F₃H²⁷⁺ as a kite: a two-sided bound from Temple's inequality, with the next level bounded by Sturmians

An electron moves around these fixed nuclei, with positions (x, y, z) in bohr:
  1: charge 1 at (0.448, 0, 0)
  2: charge 9 at (−0.128, 0, 0)
  3: charge 9 at (0.064, 0.192, 0)
  4: charge 9 at (0.064, −0.192, 0)
E is the ground-state energy. In atomic units, without the constant repulsion between the nuclei, H = −∇²/2 + V, where V is the sum over the nuclei of −(charge)/(distance from the nucleus). Write Δ for ∇².
A variational calculation with many Gaussians gives E ≈ −116.98 (computed). It guides the search, but the proof does not rely on it. The task is to bound E from both sides, without a basis set. Proved bounds are rounded outwards at each step, and the window comes from the printed bounds.

Let E₁ be the next level among states that are even in y and z, as the lowest one is. On these states (H − E)(H − E₁) ≥ 0, as no level lies between. For a trial state with mean ⟨H⟩ < E₁ and variance σ² = ⟨H²⟩ − ⟨H⟩², that gives
  ⟨H⟩ − σ²/(E₁ − ⟨H⟩) ≤ E ≤ ⟨H⟩ (Temple's inequality).
E₁ may be replaced by a proved lower bound that is still above ⟨H⟩, but not by a variational estimate, which is too high. So first bound E₁ from below.

Let T = (k² − ∇²)/2. By the Birman–Schwinger principle, H has as many levels below −k²/2 as −kT⁻¹V has eigenvalues above k. For one nucleus of charge Z, that operator's eigenvalues are Z/n, and its eigenfunctions are the Sturmians of shell n, which are hydrogen-like orbitals that all have the exponent k. Keep the shells n ≤ N on each nucleus, and raise its other eigenvalues to Z/(N + 1). In the inner product ⟨f|T|g⟩, that gives
  −kT⁻¹V ≤ C + F,
where the number C is the sum of Z/(N + 1) over the nuclei, and F is the sum of Z(1/n − 1/(N + 1)) times the projection on each shell that is kept. F has finite rank, so its eigenvalues are those of a small matrix of the Sturmians' overlaps. These are polynomials times exponentials, such as (1 + kR) exp(−kR) for two 1s Sturmians a distance R apart. If C plus F's second largest eigenvalue on these states is at most k, then E₁ ≥ −k²/2. Each step tries one more shell on each group of nuclei, up to N = 3, and keeps the best if it gains enough. Here are the smallest such k, rounded up, as shells are added, where N is listed for the groups of nuclei {1}, {2} and {3, 4}:
  N | size of the matrix | C | k | F's two largest eigenvalues | −k²/2, rounded down
  1, 1, 1 | 3 | 14.000 | 18.3 | 4.781, 4.252 | −168
  2, 1, 1 | 5 | 13.833 | 18.1 | 4.794, 4.240 | −164
  1, 2, 1 | 5 | 12.500 | 17.1 | 6.109, 4.581 | −147
  1, 1, 2 | 6 | 11.000 | 15.6 | 6.351, 4.600 | −122 (kept)
  2, 1, 2 | 8 | 10.833 | 15.5 | 6.366, 4.599 | −121
  1, 2, 2 | 8 | 9.500 | 15.1 | 7.167, 5.563 | −115
  1, 1, 3 | 12 | 9.500 | 14.8 | 7.430, 5.244 | −110 (kept)
  2, 1, 3 | 14 | 9.333 | 14.6 | 7.486, 5.249 | −107
  1, 2, 3 | 14 | 8.000 | 14.1 | 8.547, 6.076 | −100 (kept)
  2, 2, 3 | 16 | 7.833 | 14 | 8.593, 6.073 | −98
  1, 3, 3 | 18 | 7.250 | 13.9 | 9.293, 6.559 | −97 (kept)
  2, 3, 3 | 20 | 7.083 | 13.7 | 9.391, 6.557 | −94 (kept)
  3, 3, 3 | 24 | 7.000 | 13.6 | 9.451, 6.561 | −93 (kept)
At k = 13.6, the condition was verified in interval arithmetic, which proves E₁ ≥ −93.

Terms that are alike share a coefficient, and are written as sums:
  Σ is over all the nuclei
  Σ_A is over nucleus 1
  Σ_K is over the pairs (2, 3) and (2, 4), 0.27 apart
  Σ_L is over the pair (3, 4), 0.38 apart
  Σ_M is over the pairs (1, 3) and (1, 4), 0.43 apart
  Σ_N is over the pair (1, 2), 0.58 apart
  Σ_T is over the triple (2, 3, 4)
  Σ_U is over the triple (1, 3, 4)
Inside a sum, a, b and d are the electron's distances from the first, second and third nucleus. So |∇a| = 1 and Δa = 2/a, and c = ∇a·∇b is the cosine of the angle between the directions to the two nuclei. Also r² = x² + y² + z².

Now take ψ = P, with P a combination of Slater-like functions, so that Hψ = VP − ΔP/2. The variance is the mean square of Hψ/ψ − ⟨H⟩, the deviation of the local energy. The tables of regions show where that is large, but do not steer the search. Each round scans a fixed list of functions, with exponents and constants sized from the variational calculation, skipping any that are nearly combinations of those in use. Of the candidates that do not raise ⟨H⟩ too far, it keeps the one that gives the least σ². The others shown are sampled afterwards, favouring a low σ² or ⟨H⟩ but leaving out near-ties with the one kept. These rounds are only computed, and the last state is then treated rigorously.

Using the computed E, draw an exponent at random near 0.9√(−2E), and round it. Start with equal orbitals on all the nuclei, P = Σ(exp(−14a)).
Then ⟨H⟩ ≈ −82.3 and σ² ≈ 12000. As ⟨H⟩ is above −93, this gives no lower bound yet.

Round 1. The variance comes from these regions:
  region | probability | share of σ² | mean deviation there
  within 0.1 of nucleus 1 | 10% | 71% | 190
  within 0.1 of nucleus 2 | 13% | 6% | −6
  within 0.1 of nucleus 3 or 4 | 24% | 12% | 10
  in between | 52% | 11% | −40
  over 0.3 from every nucleus | 1% | under 0.5% | −38
Some of the candidates have these Laplacians:
  f = Σ_N(exp(−14a − 7b)), Δf = Σ_N((−28/a − 14/b + 245 + 196c) exp(−14a − 7b)).
  f = Σ_N((a + b)² exp(−7a − 7b)), Δf = Σ_N((4(a + b)/a − 14(a + b)²/a + 4(a + b)/b − 14(a + b)²/b + 4(1 + c) − 56(1 + c)(a + b) + 98(1 + c)(a + b)²) exp(−7a − 7b)).
  f = Σ_A(exp(−40a)), Δf = Σ_A((1600 − 80/a) exp(−40a)).
  f = Σ_N(exp(−2.8a − 11.2b)), Δf = Σ_N((−5.6/a − 22.4/b + 7.84(17 + 8c)) exp(−2.8a − 11.2b)).
With the coefficients that minimize σ² for each of the 90 candidates, the results include:
  function | its coefficient | ⟨H⟩ | σ²
  Σ_N(exp(−14a − 7b)) | −47 | −95.14 | 6170
  Σ_N((a + b)² exp(−7a − 7b)) | 770 | −88.67 | 1590
  Σ_A(exp(−40a)) | −0.47 | −87.98 | 6380
  Σ_N(exp(−2.8a − 11.2b)) | 170 | −109.70 | 1010
  Σ_T(exp(−4.7a − 4.7b − 4.7d)) | 49 | −113.77 | 633
Keep Σ_T(exp(−4.7a − 4.7b − 4.7d)). Rounded, P = Σ(exp(−14a)) + 50 Σ_T(exp(−4.7a − 4.7b − 4.7d)).
Then ⟨H⟩ ≈ −113.8 and σ² ≈ 630. Temple's correction is about 630/21 ≈ 30.

Round 2. The variance comes from these regions:
  region | probability | share of σ² | mean deviation there
  within 0.1 of nucleus 1 | under 0.5% | 29% | 180
  within 0.1 of nucleus 2 | 14% | 31% | −18
  within 0.1 of nucleus 3 or 4 | 12% | 17% | −17
  in between | 73% | 23% | 6
  over 0.3 from every nucleus | 1% | under 0.5% | −3.3
Some of the candidates have these Laplacians:
  f = Σ_M(ab exp(−7a − 7b)), Δf = Σ_M((2a/b + 2b/a − 14a(2 + c) − 14b(2 + c) + 2c + 98ab(1 + c)) exp(−7a − 7b)).
  f = Σ_K((a − b)² exp(−7a − 7b)), Δf = Σ_K((4(a − b)/a − 14(a − b)²/a − 4(a − b)/b − 14(a − b)²/b + 4(1 − c) + 98(1 + c)(a − b)²) exp(−7a − 7b)).
  f = Σ_M(exp(−14a)/(0.2 + b)), Δf = Σ_M((−28/(a(0.2 + b)) + 196/(0.2 + b) − 2/(b(0.2 + b)²) + 28c/(0.2 + b)² + 2/(0.2 + b)³) exp(−14a)).
  f = Σ_N(exp(−14a)/(0.5 + b)), Δf = Σ_N((−28/(a(0.5 + b)) + 196/(0.5 + b) − 2/(b(0.5 + b)²) + 28c/(0.5 + b)² + 2/(0.5 + b)³) exp(−14a)).
  f = Σ_N(exp(−7a − 14b)), Δf = Σ_N((−14/a − 28/b + 245 + 196c) exp(−7a − 14b)).
With the coefficients that minimize σ² for each of the 89 candidates, the results include:
  function | its coefficient | ⟨H⟩ | σ²
  Σ_M(ab exp(−7a − 7b)) | 55 | −113.17 | 602
  Σ_K((a − b)² exp(−7a − 7b)) | 1700 | −116.14 | 99.2
  Σ_M(exp(−14a)/(0.2 + b)) | −0.31 | −116.15 | 116
  Σ_N(exp(−14a)/(0.5 + b)) | −1.1 | −116.19 | 109
  Σ_N(exp(−7a − 14b)) | 120 | −113.54 | 536
Keep Σ_K((a − b)² exp(−7a − 7b)). Rounded, P = Σ(exp(−14a)) + 530 Σ_T(exp(−4.7a − 4.7b − 4.7d)) + 1700 Σ_K((a − b)² exp(−7a − 7b)).
Then ⟨H⟩ ≈ −116.2 and σ² ≈ 100. Temple's correction is about 100/23 ≈ 4.3.

Round 3. The variance comes from these regions:
  region | probability | share of σ² | mean deviation there
  within 0.1 of nucleus 1 | under 0.5% | 1% | 45
  within 0.1 of nucleus 2 | 19% | 17% | 4
  within 0.1 of nucleus 3 or 4 | 13% | 9% | −3
  in between | 67% | 73% | within ±0.5
  over 0.3 from every nucleus | 1% | under 0.5% | −3.1
Some of the candidates have these Laplacians:
  f = Σ_M(exp(−14a)/(0.5 + b)), Δf = Σ_M((−28/(a(0.5 + b)) + 196/(0.5 + b) − 2/(b(0.5 + b)²) + 28c/(0.5 + b)² + 2/(0.5 + b)³) exp(−14a)).
  f = Σ_L(exp(−2.8a − 11.2b) + exp(−11.2a − 2.8b)), Δf = Σ_L((−5.6/a − 22.4/b + 7.84(17 + 8c)) exp(−2.8a − 11.2b) + (−22.4/a − 5.6/b + 7.84(17 + 8c)) exp(−11.2a − 2.8b)).
  f = Σ_M((a² − b²) exp(−40a)), Δf = Σ_M((−240a + 80b²/a + 1600a² − 1600b² + 160bc) exp(−40a)).
  f = Σ_N((b² − a²) exp(−20b)), Δf = Σ_N((40a²/b − 120b − 400a² + 80ac + 400b²) exp(−20b)).
  f = exp(−20√(0.05 + r²)), Δf = (400r²/(0.05 + r²) + 20r²/((0.05 + r²)√(0.05 + r²)) − 60/√(0.05 + r²)) exp(−20√(0.05 + r²)).
With the coefficients that minimize σ² for each of the 88 candidates, the results include:
  function | its coefficient | ⟨H⟩ | σ²
  Σ_M(exp(−14a)/(0.5 + b)) | −0.46 | −116.30 | 80.1
  Σ_L(exp(−2.8a − 11.2b) + exp(−11.2a − 2.8b)) | 42 | −116.14 | 89.3
  Σ_M((a² − b²) exp(−40a)) | 1.3 | −116.15 | 97.4
  Σ_N((b² − a²) exp(−20b)) | 15 | −116.20 | 95.0
  Σ_N(exp(−7a − 14b)) | −1300 | −116.46 | 69.0
  exp(−20√(0.05 + r²)) | −1400 | −116.58 | 62.6
Keep exp(−20√(0.05 + r²)). Rounded, P = Σ(exp(−14a)) + 700 Σ_T(exp(−4.7a − 4.7b − 4.7d)) + 1400 Σ_K((a − b)² exp(−7a − 7b)) − 1400 exp(−20√(0.05 + r²)).
Then ⟨H⟩ ≈ −116.6 and σ² ≈ 63. Temple's correction is about 63/24 ≈ 2.6.

Round 4. The variance comes from these regions:
  region | probability | share of σ² | mean deviation there
  within 0.1 of nucleus 1 | under 0.5% | 2% | 43
  within 0.1 of nucleus 2 | 18% | 21% | 2
  within 0.1 of nucleus 3 or 4 | 14% | 35% | −1
  in between | 67% | 42% | within ±0.5
  over 0.3 from every nucleus | 1% | under 0.5% | 2.9
Some of the candidates have these Laplacians:
  f = x exp(−20√(0.05 + r²)), Δf = (400r²x/(0.05 + r²) + 20r²x/((0.05 + r²)√(0.05 + r²)) − 100x/√(0.05 + r²)) exp(−20√(0.05 + r²)).
  f = Σ_K(exp(−14b)/(0.2 + a)), Δf = Σ_K((−28/(b(0.2 + a)) + 196/(0.2 + a) − 2/(a(0.2 + a)²) + 28c/(0.2 + a)² + 2/(0.2 + a)³) exp(−14b)).
  f = Σ_K(exp(−20a − 20b)), Δf = Σ_K((−40/a − 40/b + 800 + 800c) exp(−20a − 20b)).
  f = Σ_M((a + b)² exp(−7a − 7b)), Δf = Σ_M((4(a + b)/a − 14(a + b)²/a + 4(a + b)/b − 14(a + b)²/b + 4(1 + c) − 56(1 + c)(a + b) + 98(1 + c)(a + b)²) exp(−7a − 7b)).
  f = Σ_L(b² exp(−14a) + a² exp(−14b)), Δf = Σ_L((6 − 28b²/a + 196b² − 56bc) exp(−14a) + (6 − 28a²/b + 196a² − 56ac) exp(−14b)).
With the coefficients that minimize σ² for each of the 87 candidates, the results include:
  function | its coefficient | ⟨H⟩ | σ²
  x exp(−20√(0.05 + r²)) | −5200 | −116.71 | 46.3
  Σ_U(exp(−4.7a − 4.7b − 4.7d)) | −31 | −116.65 | 59.8
  Σ_K(exp(−14b)/(0.2 + a)) | 4.7 | −116.59 | 54.6
  Σ_K(exp(−20a − 20b)) | −240 | −116.63 | 55.4
  Σ_M((a + b)² exp(−7a − 7b)) | no gain (meaning under about 1%)
  Σ_L(b² exp(−14a) + a² exp(−14b)) | 320 | −116.71 | 32.7
  Σ_M(exp(−14a)/(0.5 + b)) | −0.46 | −116.66 | 41.0
Keep Σ_L(b² exp(−14a) + a² exp(−14b)). Rounded, P = Σ(exp(−14a)) + 3600 Σ_T(exp(−4.7a − 4.7b − 4.7d)) + 6000 Σ_K((a − b)² exp(−7a − 7b)) − 8000 exp(−20√(0.05 + r²)) + 300 Σ_L(b² exp(−14a) + a² exp(−14b)).
Then ⟨H⟩ ≈ −116.7 and σ² ≈ 33. Temple's correction is about 33/24 ≈ 1.4.

Round 5. The variance comes from these regions:
  region | probability | share of σ² | mean deviation there
  within 0.1 of nucleus 2 | 16% | 36% | −1
  within 0.1 of nucleus 3 or 4 | 16% | 16% | 1
  over 0.3 from every nucleus | 1% | 1% | 5
  elsewhere | 67% | 47% | −0.2
Some of the candidates have these Laplacians:
  f = Σ_N(a exp(−14b)), Δf = Σ_N((2/a − 28a/b + 196a − 28c) exp(−14b)).
  f = Σ_N(a² exp(−14b)), Δf = Σ_N((6 − 28a²/b + 196a² − 56ac) exp(−14b)).
  f = Σ_K((a² − b²) exp(−20a)), Δf = Σ_K((−120a + 40b²/a + 400a² − 400b² + 80bc) exp(−20a)).
With the coefficients that minimize σ² for each of the 86 candidates, the results include:
  function | its coefficient | ⟨H⟩ | σ²
  Σ_N(a exp(−14b)) | 130 | −116.84 | 20.6
  Σ_N(a² exp(−14b)) | 230 | −116.85 | 18.3
  Σ_U(exp(−4.7a − 4.7b − 4.7d)) | −48 | −116.75 | 32.3
  Σ_K((a² − b²) exp(−20a)) | −250 | −116.69 | 27.4
Keep Σ_N(a² exp(−14b)). Rounded, P = Σ(exp(−14a)) + 3200 Σ_T(exp(−4.7a − 4.7b − 4.7d)) + 3000 Σ_K((a − b)² exp(−7a − 7b)) − 7400 exp(−20√(0.05 + r²)) + 440 Σ_L(b² exp(−14a) + a² exp(−14b)) + 230 Σ_N(a² exp(−14b)).
Then ⟨H⟩ ≈ −116.84 and σ² ≈ 18. Temple's correction is about 18/24 ≈ 0.75.

Round 6. The variance comes from these regions:
  region | probability | share of σ² | mean deviation there
  within 0.1 of nucleus 2 | 16% | 12% | −1.6
  within 0.1 of nucleus 3 or 4 | 15% | 23% | −1
  over 0.3 from every nucleus | 2% | 5% | 8
  elsewhere | 67% | 60% | 0.5
Some of the candidates have these Laplacians:
  f = Σ_M(exp(−2.8a − 11.2b)), Δf = Σ_M((−5.6/a − 22.4/b + 7.84(17 + 8c)) exp(−2.8a − 11.2b)).
  f = x exp(−20√(0.02 + r²)), Δf = (400r²x/(0.02 + r²) + 20r²x/((0.02 + r²)√(0.02 + r²)) − 100x/√(0.02 + r²)) exp(−20√(0.02 + r²)).
With the coefficients that minimize σ² for each of the 85 candidates, the results include:
  function | its coefficient | ⟨H⟩ | σ²
  Σ_M(exp(−2.8a − 11.2b)) | 54 | −116.82 | 17.8
  x exp(−20√(0.02 + r²)) | −2000 | −116.91 | 15.1
  Σ_A(exp(−40a)) | no gain
  x exp(−20√(0.05 + r²)) | −14000 | −116.92 | 12.4
Keep x exp(−20√(0.05 + r²)). Rounded, P = Σ(exp(−14a)) + 3700 Σ_T(exp(−4.7a − 4.7b − 4.7d)) + 4000 Σ_K((a − b)² exp(−7a − 7b)) − 8000 exp(−20√(0.05 + r²)) + 460 Σ_L(b² exp(−14a) + a² exp(−14b)) + 300 Σ_N(a² exp(−14b)) − 14000x exp(−20√(0.05 + r²)).
Then ⟨H⟩ ≈ −116.92 and σ² ≈ 12. Temple's correction is about 12/24 ≈ 0.50.
One more round still finds a gain, but only six rounds were planned, so stop here.

For the last state kept, integration with interval arithmetic on boxes, with separate bounds at the nuclei and far away, gives −116.955 ≤ ⟨H⟩ ≤ −116.890 and σ² ≤ 12.7. Temple's correction is at most 12.7/23.8 ≤ 0.534, which proves −117.489 ≤ E ≤ −116.890, a window of 0.60.